Frustrating spins 1/2 on an 8-site fragment of the triangular lattice

All 8 sites have spin s = 1/2. H = Σ J Sᵢ·Sⱼ over 9 bonds:
J = 4 on 1–3, 3–5, 4–5, 6–7, 6–8
J = 1 on 2–3, 5–6
J = x on 1–2, 7–8
As x rises from 0, bound the first point x* at which the ground state's total spin changes.

Bounds are rounded outwards (lower ones down, upper ones up), and the intercepts and slopes of the states' lines are rounded up. Percentages come from the printed bounds.

Write H = A + xB. For x ≤ 0, Lieb–Mattis applies to the sublattices {1,2,5,7,8} and {3,4,6}, of spins 5×1/2 = 5/2 and 3×1/2 = 3/2, so S = 1. Let E be the lowest energy with S = 1, and F that of the other 4 sectors. Certified diagonalization (<0.1 s) gives, at x = 0:
S | multiplets | energy ≥ | slope ⟨B⟩ ≤
0 | 14 | −10.522 | 0.337
1 | 28 | −10.545 | 0.356
2 | 20 | −7.878 | 0.473
3 | 7 | −1.858 | 0.483
4 | 1 | 5.499 | 0.501

Split B into solvable pieces:
  S₁·S₂ ≥ −(1/2)×(1/2 + 1) = −0.75
  S₇·S₈ ≥ −(1/2)×(1/2 + 1) = −0.75
So B ≥ −0.75 − 0.75 = −1.5. By Weyl, F ≥ −10.522 − 1.5x while E's state at x = 0 gives E ≤ −10.544 + 0.356x, so x* ≥ 0.022/1.856 ≥ 0.0118.

E and F are concave, so they lie above their chords and below their states' lines ⟨A⟩ + x⟨B⟩. The spin holds while one of E's lines is under F's chords, and has changed once one of F's lines is under E's chords. A coarse scan first finds the spin changed at x = 1, so start there.
x = 1: E ≥ −10.242 with line −10.476 + 0.236x, and F ≥ −10.246 (S = 0) with line −10.445 + 0.201x.
  −10.544 + 0.356x minus F's chord is −0.022 at 0 and 0.058 at 1, so x* ≥ 1×0.022/0.08 ≥ 0.27.
  −10.445 + 0.201x minus E's chord is 0.1 at 0 and −0.002 at 1, so x* ≤ 1×0.1/0.102 ≤ 0.99.
x = 0.5: E ≥ −10.378 with line −10.53 + 0.307x, and F ≥ −10.367 (S = 0) with line −10.506 + 0.28x.
  [0, 0.5] is safe: at worst, where two of E's lines meet at 0.014/0.049, −10.442 < −10.434.
  −10.53 + 0.307x minus F's chord is −0.0095 at 0.5 and 0.023 at 1, so x* ≥ 0.5 + 0.5×0.0095/0.0325 ≥ 0.64.
  −10.445 + 0.201x minus E's chord is 0.0335 at 0.5 and −0.002 at 1, so x* ≤ 0.5 + 0.5×0.0335/0.0355 ≤ 0.98.
x = 0.8: E ≥ −10.292 with line −10.504 + 0.267x, and F ≥ −10.289 (S = 0) with line −10.476 + 0.236x.
  [0.5, 0.8] is safe: at worst, at 0.8, −10.290 < −10.289.
  −10.504 + 0.267x minus F's chord is −0.0014 at 0.8 and 0.009 at 1, so x* ≥ 0.8 + 0.2×0.0014/0.0104 ≥ 0.82.
  −10.445 + 0.201x minus E's chord is 0.0078 at 0.8 and −0.002 at 1, so x* ≤ 0.8 + 0.2×0.0078/0.0098 ≤ 0.96.
x = 0.9: E ≥ −10.266 with line −10.492 + 0.252x, and F ≥ −10.267 (S = 0) with line −10.462 + 0.219x.
  −10.492 + 0.252x minus F's chord is −0.0014 at 0.8 and 0.0018 at 0.9, so x* ≥ 0.8 + 0.1×0.0014/0.0032 ≥ 0.84.
  −10.445 + 0.201x minus E's chord is 0.0019 at 0.9 and −0.002 at 1, so x* ≤ 0.9 + 0.1×0.0019/0.0039 ≤ 0.95.
x = 0.87: E ≥ −10.2733 with line −10.4961 + 0.2563x, and F ≥ −10.2729 (S = 0) with line −10.4671 + 0.2234x.
  [0.8, 0.87] is safe: at worst, at 0.87, −10.2731 < −10.2729.
  −10.4961 + 0.2563x minus F's chord is −0.000219 at 0.87 and 0.00157 at 0.9, so x* ≥ 0.87 + 0.03×0.000219/0.001789 ≥ 0.873.
  −10.4671 + 0.2234x minus E's chord is 0.000558 at 0.87 and −0.00004 at 0.9, so x* ≤ 0.87 + 0.03×0.000558/0.000598 ≤ 0.898.
x = 0.89: E ≥ −10.2682 with line −10.4934 + 0.2532x, and F ≥ −10.2685 (S = 0) with line −10.4641 + 0.2199x.
  −10.4934 + 0.2532x minus F's chord is −0.000216 at 0.87 and 0.000448 at 0.89, so x* ≥ 0.87 + 0.02×0.000216/0.000664 ≥ 0.8765.
  −10.4641 + 0.2199x minus E's chord is 0.000513 at 0.87 and −0.000189 at 0.89, so x* ≤ 0.87 + 0.02×0.000513/0.000702 ≤ 0.8847.
x = 0.88: E ≥ −10.2707 with line −10.4948 + 0.2548x, and F ≥ −10.2707 (S = 0) with line −10.4656 + 0.2217x.
  −10.4641 + 0.2199x minus E's chord is 0.000112 at 0.88 and −0.000189 at 0.89, so x* ≤ 0.88 + 0.01×0.000112/0.000301 ≤ 0.8838.

So 0.8765 ≤ x* ≤ 0.8838. The width is 0.83% of the lower end, and Weyl's bound reached 1.3% of that end. Classical spins start to cant near 0.800. Further diagonalization finds a ground state with S = 0 at x = 0.886, 1, 1.5, 2 and 3; S = 1 at x = 5 and 10.